Raising a lower bound with many small moment matrices: 6 electrons in 5 orbitals of nitroxyl with its N–O bond stretched to 1.80 Å

Nitroxyl (HNO, SMILES N=O), with its N–O bond stretched from 1.20 to 1.80 Å. It lies in the xy plane. We keep 6 electrons in 5 atom-centred combinations of RHF/cc-pVDZ orbitals, and freeze the other 10. They are 1 = sp(N→O), 2 = p(O→N), 3 = p(O), 4 = pz(O), 5 = pz(N).

Let a_p and b_p remove an up and a down electron from orbital p, and E_pq = a_p†a_q + b_p†b_q. Then H = Σ h_pq E_pq + ½ Σ (pq|rs) (E_pq E_rs − δ_qr E_ps) is defined by these rounded integrals, with h_pq = h_qp and (pq|rs) = (qp|rs) = (rs|pq). Any others are set to zero. That can drop small repulsion integrals. With that and the rounding, this H is only a model of the active space. Energies are in millihartree.
h11 = −2690, h22 = −3522, h33 = −3396, h44 = −3384, h55 = −2237, h12 = −149, h13 = 2, h45 = −14
(11|11) = 829, (11|22) = 383, (11|33) = 336, (11|44) = 337, (11|55) = 670, (22|22) = 831, (22|33) = 727, (22|44) = 723, (22|55) = 303, (33|33) = 789, (33|44) = 706, (33|55) = 274, (44|44) = 779, (44|55) = 277, (55|55) = 728
(12|12) = 9, (15|15) = 63, (23|23) = 42, (24|24) = 42, (34|34) = 39, (45|45) = 2
(11|12) = 9, (11|45) = −5, (22|12) = −16, (22|45) = −7, (33|12) = −17, (33|23) = 2, (33|45) = −8, (44|12) = −16, (44|45) = −9, (55|12) = −3, (55|45) = −11
(12|45) = 3, (14|15) = 3, (15|24) = 6, (15|25) = 2

E₀ is the lowest energy of this finite-basis H for 6 electrons with total spin 0. ⟨H⟩ is linear in the moments γ_pq = ⟨E_pq⟩ and Γ(pq|rs) = ⟨E_pq E_rs⟩ − δ_qr γ_ps, the spin-free one- and two-electron reduced density matrices (RDMs). As H is real, we can take the state to be real, with γ_pq = γ_qp and Γ(pq|rs) = Γ(rs|pq) = Γ(qp|sr). Minimizing ⟨H⟩ over all values of the moments that meet a chosen set of necessary conditions is a semidefinite program, and gives a lower bound (the variational 2-RDM method, or bootstrap).

Our operators are the excitations E_pq, the triplet excitations M_pq = √6 b_p†a_q, the singlet pairs S_pq = b_q a_p + b_p a_q, the triplet pairs T_pq = √6 a_q a_p, the hole pairs S† and T†, and c_p = √2 a_p and c†. The square roots only clear fractions. Averaging a state over all directions of its spin leaves γ and Γ unchanged, so we always do so, for trial states too. Then γ and Γ determine the averages of our operators' products. Normal ordering gives
⟨E_pq†E_rs⟩ = δ_pr γ_qs + Γ(qp|rs)

The N-representability conditions that we impose are:
- Sum rules, two for the number of electrons and one for the total spin: Σ γ_pp = 6, Σ_r Γ(pq|rr) = 5γ_pq and Σ_r Γ(pr|rq) = −γ_pq.
- Box bounds: 0 ≤ γ_pp ≤ 2, 0 ≤ Γ(pp|qq) ≤ 4, and any other γ is within ±1 and Γ within ±2.
- ⟨A†A⟩ ≥ 0 for each single operator A above.
- The square O†O has ⟨O†O⟩ ≥ 0 for every real combination O of the operators in a chosen basis, so that their moment matrix ⟨A†B⟩ is positive semidefinite. It has a block for each type of operator, and the constant 1 counts as type E. Complete blocks give the P (S, T), Q (S†, T†) and G (E, M) conditions.

This H is small enough to diagonalize, so we do that first. To make a trial state, we take the main kets of the exact lowest state, and optimize and round their amplitudes. This trial state, which we don't normalize, gives an upper bound. In its kets, pq creates the singlet pair a_p†b_q† + a_q†b_p†, and pp creates a_p†b_p†.
ψ = 20|12 33 45⟩ + 12|22 33 45⟩ + 11|11 33 44⟩ + 9|11 33 45⟩ + 8|12 33 44⟩ + 5|15 24 33⟩ + 4|22 33 55⟩ + 3|12 33 55⟩ + 3|22 33 44⟩ + |11 33 55⟩
Its energy is U ≈ −11479.997. The orbitals hold 0.99, 1.01, 2.00, 1.11 and 0.89 electrons. By the gap we mean U minus the lower bound, and by a gain or loss a rise or fall of the lower bound. We also solve with complete blocks beforehand, and use that bound and E₀ to judge our progress and decide when to stop.

We start with these operators in the basis:
Complete blocks: M, S†, T, T†
The bound is then −11995.

Small matrices are cheaper than large ones, so instead of enlarging that basis we now choose small sets of operators of one type, and require each set's own moment matrix to be positive semidefinite. Sets may overlap. A step can start a new set, extend one, or merge two, and its cost is the number of new entries below the diagonal. At each step we look for moves that would rule out the current minimizer, and shortlist them by cheap estimates that use ψ. We try each candidate by solving again, and keep the one that gains most for its cost. Those that we show or work through are picked afterwards: the best of each sort of move, and a random sample of the others. Choices are made before rounding, and ties or very near ties are broken arbitrarily. Gains, losses and computed bounds follow from the rounded gaps, so a very small gain or loss shows as zero. Moments, matrix entries, weights and other diagnostics are each rounded from unrounded values, so they can disagree in the last digits, or show as zero when small. Numbers are computed in floating point unless they are called proved. Proved bounds are rounded outwards, and the windows between them come from the printed numbers. By the minimizer we mean the optimal moments, taken near their analytic centre if they aren't unique.

Step 1. The gap is 515. We try 5 candidates, and show 4.
The minimizer has Γ(23|44) = −0.07 (0.00 in ψ; coefficient 0 in ⟨H⟩). For A = E32 and B = E44,
⟨A†A⟩ = γ22 + Γ(23|32) = 0.0015
⟨A†B⟩ = Γ(23|44) = −0.067, ⟨B†B⟩ = γ44 + Γ(44|44) = 1.09
So O = A + 0.06B has ⟨O†O⟩ = −0.0026, against 0.0049 in ψ.
candidate | a violated O | ⟨O†O⟩ | in ψ | cost | gain
start {E11, E22, E55} | E22 − 0.9 E55 − 0.4 E11 | −2.1 | 0.55 | 3 | 177
start {E11, E44, E55} | E44 − 0.9 E11 − 0.4 E55 | −2.1 | 0.35 | 3 | 170
start {E22, E55} | E22 − E55 | −1.7 | 0.31 | 1 | 46
start {E32, E44} | E32 + 0.06 E44 | −0.0026 | 0.0049 | 1 | 0
We start {E11, E22, E55}.

Step 2. The gap is 338. We try 15 candidates, and show 7.
The minimizer has Γ(33|33) = 0.77 (2.00 in ψ), γ33 = 1.38 (2.00 in ψ), Γ(11|55) = 0.39 (0.81 in ψ), γ11 = 1.14, γ55 = 1.02, Γ(11|11) = 0.34, Γ(11|33) = 1.68, Γ(33|55) = 1.96 and Γ(55|55) = 0.10. For O = E33 − 0.9 E55 − 0.6 E11,
⟨O†O⟩ = [γ33 + Γ(33|33)] + 0.81[γ55 + Γ(55|55)] + 0.36[γ11 + Γ(11|11)] − 1.8Γ(33|55) − 1.2Γ(11|33) + 1.08Γ(11|55) = 2.15 + 0.91 + 0.53 − 3.53 − 2.02 + 0.42 = −1.54, against 0.51 in ψ.
candidate | a violated O | ⟨O†O⟩ | in ψ | cost | gain
add the constant to {E11, E22, E55} | E55 + 0.9 E11 − 1.7 | −1.0 | 0.26 | 3 | 198
add E12 to {E11, E22, E55} | E55 − 0.9 E12 + 0.8 E11 − 0.8 E22 | −1.3 | 0.27 | 3 | 73
add E13 to {E11, E22, E55} | E55 − 0.94 E22 + 0.65 E11 + 0.02 E13 | −0.00055 | 1.0 | 3 | 0
add E23 to {E11, E22, E55} | E55 − 0.9 E22 + 0.6 E11 − 0.3 E23 | −0.054 | 1.0 | 3 | 0
add E54 to {E11, E22, E55} | E55 − 0.9 E22 + 0.7 E11 − 0.3 E54 | −0.19 | 0.90 | 3 | 10
start {E11, E33, E55} | E33 − 0.9 E55 − 0.6 E11 | −1.5 | 0.51 | 3 | 99
start {E11, E44} | E44 − 0.9 E11 | −0.92 | 0.30 | 1 | 7
We add the constant to {E11, E22, E55}.

The dual solution is a certificate: it writes ⟨H⟩ as the bound plus nonnegative terms, such as weighted squares. A term's slack is its value in ψ, so the slacks add up to the gap and show where the bound, or ψ, falls short. In a tight certificate, an operator's square can therefore have a large weight only if the operator nearly annihilates ψ. A certificate's split into squares isn't unique, so squares that we quote in different places can come from different splits.

Step 3. The gap is 140.4. We try 10 candidates, and show 4.
Terms with most slack, taking at most one from each block: the square of E55 + 0.8 E11 − 0.11 E22 − 1.5 with weight 348 has 91.
candidate | a violated O | ⟨O†O⟩ | in ψ | cost | gain
add E21 to {1, E11, E22, E55} | E22 − 0.7 E55 − 0.5 E21 | −0.23 | 0.059 | 4 | 60.7
add E44 to {1, E11, E22, E55} | E11 + 0.88 E55 − 0.41 E44 − 0.18 E22 − 1.04 | −0.00039 | 0.44 | 4 | 0.0
add E54 to {1, E11, E22, E55} | E55 − 0.6 E22 − 0.3 E54 | −0.10 | 0.17 | 4 | 16.1
start {E22, E45, E55} | E22 − E55 − 0.4 E45 | −0.24 | 0.27 | 3 | 10.1
We add E21 to {1, E11, E22, E55}.

Step 4. The gap is 79.7. We try 15 candidates, and show 5.
Terms with most slack: the square of E11 + 0.92 E55 + 0.29 E21 − 2.01 + … with weight 333 has 40; the square of T24† + 0.98 T14† + 0.03 T15† + … with weight 28 has 8.
The off-diagonal moments that lower the minimizer's energy most, relative to ψ, are Γ(15|15) = −0.11 (0.00 in ψ; coefficient 63 in ⟨H⟩, counting every term with this moment), Γ(33|45) = 1.44 (1.13 in ψ; coefficient −16 in ⟨H⟩), γ45 = 0.72 (0.56 in ψ; coefficient −28 in ⟨H⟩) and Γ(34|43) = −1.18 (−1.11 in ψ; coefficient 39 in ⟨H⟩).
candidate | a violated O | ⟨O†O⟩ | in ψ | cost | gain
add E12 to {1, E11, E21, E22, E55} | E55 − 0.9 E22 − 0.7 E12 + 0.5 E11 | −0.36 | 0.20 | 5 | 52.0
add E54 to {1, E11, E21, E22, E55} | E55 − 0.9 E22 + 0.2 E21 − 0.2 E54 | −0.061 | 0.11 | 5 | 6.5
start {E12, E22, E55} | E55 − 0.7 E22 − 0.3 E12 | −0.10 | 0.10 | 3 | 4.6
start {E15, E25} | E15 + 0.8 E25 | −0.057 | 0.078 | 1 | 2.6
start {E41, E42} | E42 − 0.8 E41 | −0.053 | 0.078 | 1 | 0.8
We add E12 to {1, E11, E21, E22, E55}.

Step 5. The gap is 27.73. We try 18 candidates, and show 6.
Slack in each block or other part of the certificate, leaving out any that rounds to zero: single operators 0.1, E 5.6, M 5.2, S† 11.8, T† 5.0.
candidate | a violated O | ⟨O†O⟩ | in ψ | cost | gain
add E32 to {1, E11, E12, E21, E22, E55} | E22 − E55 + 0.8 E32 + 0.35 E12 − 0.3 E21 − 0.2 E11 | −0.010 | 0.038 | 6 | 0.01
add E45 to {1, E11, E12, E21, E22, E55} | E55 − 0.8 E22 − 0.3 E12 + 0.3 E45 | −0.043 | 0.059 | 6 | 1.88
start {E15, E24} | E15 + 0.8 E24 | −0.14 | 0.065 | 1 | 0.96
start {S11, S12, S55} | S55 + 0.7 S11 − 0.5 S12 | −0.37 | 0.12 | 3 | 1.88
start {S44, S45} | S44 − 0.6 S45 | −0.021 | 0.12 | 1 | 0.01
start {S44, S55} | S55 − 0.3 S44 | −0.067 | 0.031 | 1 | 0.30
We start {E15, E24}.

Step 6. The gap is 26.77. We try 18 candidates, and show 7.
candidate | a violated O | ⟨O†O⟩ | in ψ | cost | gain
add E45 to {1, E11, E12, E21, E22, E55} | E55 − 0.7 E22 − 0.3 E12 + 0.3 E45 | −0.025 | 0.060 | 6 | 1.70
add E25 to {E15, E24} | E15 + 0.5 E24 + 0.2 E25 | −0.0065 | 0.021 | 2 | 0.06
start {S11, S12, S55} | S55 + 0.7 S11 − 0.5 S12 | −0.35 | 0.12 | 3 | 1.84
start {S11, S45, S55} | S55 + 0.3 S11 − 0.2 S45 | −0.14 | 0.057 | 3 | 1.91
start {S11, S55} | S55 + 0.3 S11 | −0.064 | 0.12 | 1 | 0.28
start {S44, S45} | S44 − 0.7 S45 | −0.057 | 0.17 | 1 | 0.05
start {S44, S55} | S55 − 0.3 S44 | −0.063 | 0.031 | 1 | 0.25
We start {S11, S45, S55}.

Step 7. The gap is 24.86. We try 18 candidates, and show 6.
candidate | a violated O | ⟨O†O⟩ | in ψ | cost | gain
add E14 to {E15, E24} | E15 + E24 + 0.3 E14 | −0.029 | 0.033 | 2 | 0.18
add E41 to {E15, E24} | E15 + 0.8 E24 − 0.1 E41 | −0.0079 | 0.072 | 2 | 0.08
add S12 to {S11, S45, S55} | S55 + 0.7 S11 − 0.5 S12 | −0.12 | 0.12 | 3 | 1.55
add S44 to {S11, S45, S55} | S55 + 0.5 S44 − 0.5 S45 + 0.26 S11 | −0.0078 | 0.058 | 3 | 0.11
start {S14, S15, S25} | S15 − 0.4 S25 − 0.1 S14 | −0.036 | 0.026 | 3 | 0.64
start {S15, S25} | S15 − 0.5 S25 | −0.029 | 0.029 | 1 | 0.30
We add S12 to {S11, S45, S55}.

Step 8. The gap is 23.31. We try 18 candidates, and show 7.
Terms with most slack: the square of E11 + 0.86 E55 + 0.36 E21 − 1.57 + … with weight 316 has 6; the square of S55† − 0.93 S44† − 0.72 S33† − 0.54 S22† + … with weight 14 has 3.8.
Off the diagonal, the energy is lowered most by Γ(33|45) = 1.37 (1.13 in ψ; coefficient −16 in ⟨H⟩), γ45 = 0.68 (0.56 in ψ; coefficient −28 in ⟨H⟩), Γ(24|24) = −0.06 (0.00 in ψ; coefficient 42 in ⟨H⟩) and Γ(44|45) = 0.53 (0.41 in ψ; coefficient −18 in ⟨H⟩).
The minimizer has Γ(15|42) = −0.34 (−0.27 in ψ; coefficient 12 in ⟨H⟩) and γ55 = 0.84 (0.89 in ψ). For A = E15, B = E24 and C = E51,
⟨A†A⟩ = γ55 + Γ(15|51) = 0.2536
⟨A†B⟩ = Γ(15|42) = −0.3364, ⟨B†B⟩ = γ44 + Γ(24|42) = 0.4464
⟨A†C⟩ = Γ(15|15) = −0.027, ⟨B†C⟩ = Γ(15|24) = −0.015, ⟨C†C⟩ = γ11 + Γ(15|51) = 0.45
So O = A + 0.75B + 0.1C has ⟨O†O⟩ = −0.0031, against 0.068 in ψ.
candidate | a violated O | ⟨O†O⟩ | in ψ | cost | gain
add E45 to {1, E11, E12, E21, E22, E55} | E55 − 0.8 E22 − 0.3 E12 + 0.3 E45 | −0.046 | 0.059 | 6 | 2.36
add E54 to {1, E11, E12, E21, E22, E55} | E22 − E55 + 0.3 E12 − 0.3 E21 − 0.2 E11 + 0.1 E54 | −0.0093 | 0.030 | 6 | 0.55
add E34 to {E15, E24} | E15 + 0.8 E24 − 0.7 E34 | −0.011 | 0.065 | 2 | 0.00
add E51 to {E15, E24} | E15 + 0.75 E24 + 0.1 E51 | −0.0031 | 0.068 | 2 | 0.03
add S33 to {S11, S12, S45, S55} | S55 + 0.32 S11 − 0.21 S45 − 0.18 S12 + 0.02 S33 | −0.0012 | 0.018 | 4 | 0.03
add S44 to {S11, S12, S45, S55} | S44 + 0.8 S11 − 0.7 S45 − 0.6 S12 | −0.20 | 0.25 | 4 | 0.47
start {E24, E42, E51} | E42 + 0.7 E51 + 0.2 E24 | −0.013 | 0.079 | 3 | 0.13
We add E45 to {1, E11, E12, E21, E22, E55}.

Step 9. The gap is 20.95. We try 18 candidates, and show 7.
The minimizer has Γ(14|41) = −0.41 (−0.28 in ψ; coefficient 0 in ⟨H⟩) and γ22 = 0.982 (1.014 in ψ). For A = E42, B = E41 and C = E24,
⟨A†A⟩ = γ22 + Γ(24|42) = 0.2220
⟨A†B⟩ = γ12 + Γ(14|42) = 0.3616, ⟨B†B⟩ = γ11 + Γ(14|41) = 0.617
⟨A†C⟩ = Γ(24|24) = −0.046, ⟨B†C⟩ = Γ(14|24) = 0.051, ⟨C†C⟩ = γ44 + Γ(24|42) = 0.41
So O = A − 0.6B + 0.2C has ⟨O†O⟩ = −0.0040, against 0.054 in ψ.
candidate | a violated O | ⟨O†O⟩ | in ψ | cost | gain
add E42 to {E15, E24} | E15 + 0.8 E24 + 0.1 E42 | −0.0029 | 0.068 | 2 | 0.04
add E54 to {1, E11, E12, E21, E22, E45, E55} | E22 − 0.9 E55 − 0.3 E11 + 0.3 E12 − 0.3 E21 + 0.2 E54 | −0.048 | 0.059 | 7 | 4.56
add S33 to {S11, S12, S45, S55} | S55 + 0.4 S11 − 0.22 S12 − 0.2 S45 + 0.02 S33 | −0.0015 | 0.023 | 4 | 0.03
add S44 to {S11, S12, S45, S55} | S11 + S55 + 0.8 S44 − 0.7 S45 − 0.6 S12 | −0.086 | 0.15 | 4 | 0.26
start {E24, E41, E42} | E42 − 0.6 E41 + 0.2 E24 | −0.0040 | 0.054 | 3 | 0.00
start {E42, E51} | E42 + 0.7 E51 | −0.017 | 0.065 | 1 | 0.06
start {S14, S15, S25} | S15 − 0.3 S25 − 0.2 S14 | −0.025 | 0.036 | 3 | 0.20
We add E54 to {1, E11, E12, E21, E22, E45, E55}.

Steps 10 to 15, showing only what we keep:
step | gap | choice | cost | gain
10 | 16.39 | add E14 to {E15, E24} | 2 | 1.17
11 | 15.22 | start {E42, E51} | 1 | 0.28
12 | 14.94 | add E52 to {E42, E51} | 2 | 0.64
13 | 14.30 | start {E13, E32} | 1 | 0.17
14 | 14.13 | add S44 to {S11, S12, S45, S55} | 4 | 0.32
15 | 13.81 | add E33 to {1, E11, E12, E21, E22, E45, E54, E55} | 8 | 0.40

We stop here, because the gap meets our target of 13.51. We did try 18 more candidates, which would have gained up to 0.11, but we leave them out. We end with 5 sets and 53 entries, for which the bound is −11493.41 and the gap is 13.41:
set | loss if removed
E14, E15, E24 | 0.20
E42, E51, E52 | 1.24
E13, E32 | 0.00
1, E11, E12, E21, E22, E33, E45, E54, E55 | 502
S11, S12, S44, S45, S55 | 3.07
Merging all the sets of each type would take 146 entries and leave a gap of 13.34.

Completing every block, which gives all of P, Q and G, would leave a gap of 11.75. Adding the T1 and T2 conditions as well, ⟨O†O + OO†⟩ ≥ 0 for every cubic O, would leave 3.46.

The sum-of-squares certificate for the conditions that we chose, rounded to rational numbers and verified in exact arithmetic, proves E₀ ≥ −11493.41. These are some of its main squares:
weight | operator | slack
358 | E11 + 0.89 E55 − 0.26 E12 − 1.89 + … | 2.5
46 | E22 − 0.76 E55 − 0.29 E21 − 0.73 + … | 0.3
31 | S15† + 0.91 S24† + 0.73 S25† + 0.26 S14† + … | 1.4
30 | S12† + 0.93 S11† + 0.66 S22† + 0.16 S55† + … | 0.6
26 | M45 + 0.49 M12 + 0.48 M21 + 0.32 M22 + … | 0.4
9.1 | M12 + 0.77 M22 − 0.75 M21 − 0.36 M11 + … | 0.5
To see why E55 and the constant go together, note that E55|12 33 45⟩ = |12 33 45⟩. So this ket of ψ is annihilated by E55 − 1. Its square averages to 0.14 in ψ, against 0.93 for E55 alone.
Note that E55|12 33 45⟩ = E22|12 33 45⟩. So this ket of ψ is annihilated by E55 − E22. Its square averages to 0.31 in ψ, against 0.93 for E55 alone.
Note that S15†|22 33 45⟩ = −S25†|12 33 45⟩. These kets have amplitudes 12 and 20 in ψ, so they cancel in S15† + 0.6 S25†. Its square averages to 0.035 in ψ, against 0.31 for S15† alone.

With the trial state, we have proved −11493.41 ≤ E₀ ≤ −11479.99, a window of 13.42. Our earlier diagonalization gave E₀ ≈ −11481.70, so the lower bound is off by 11.71 and the upper by 1.71.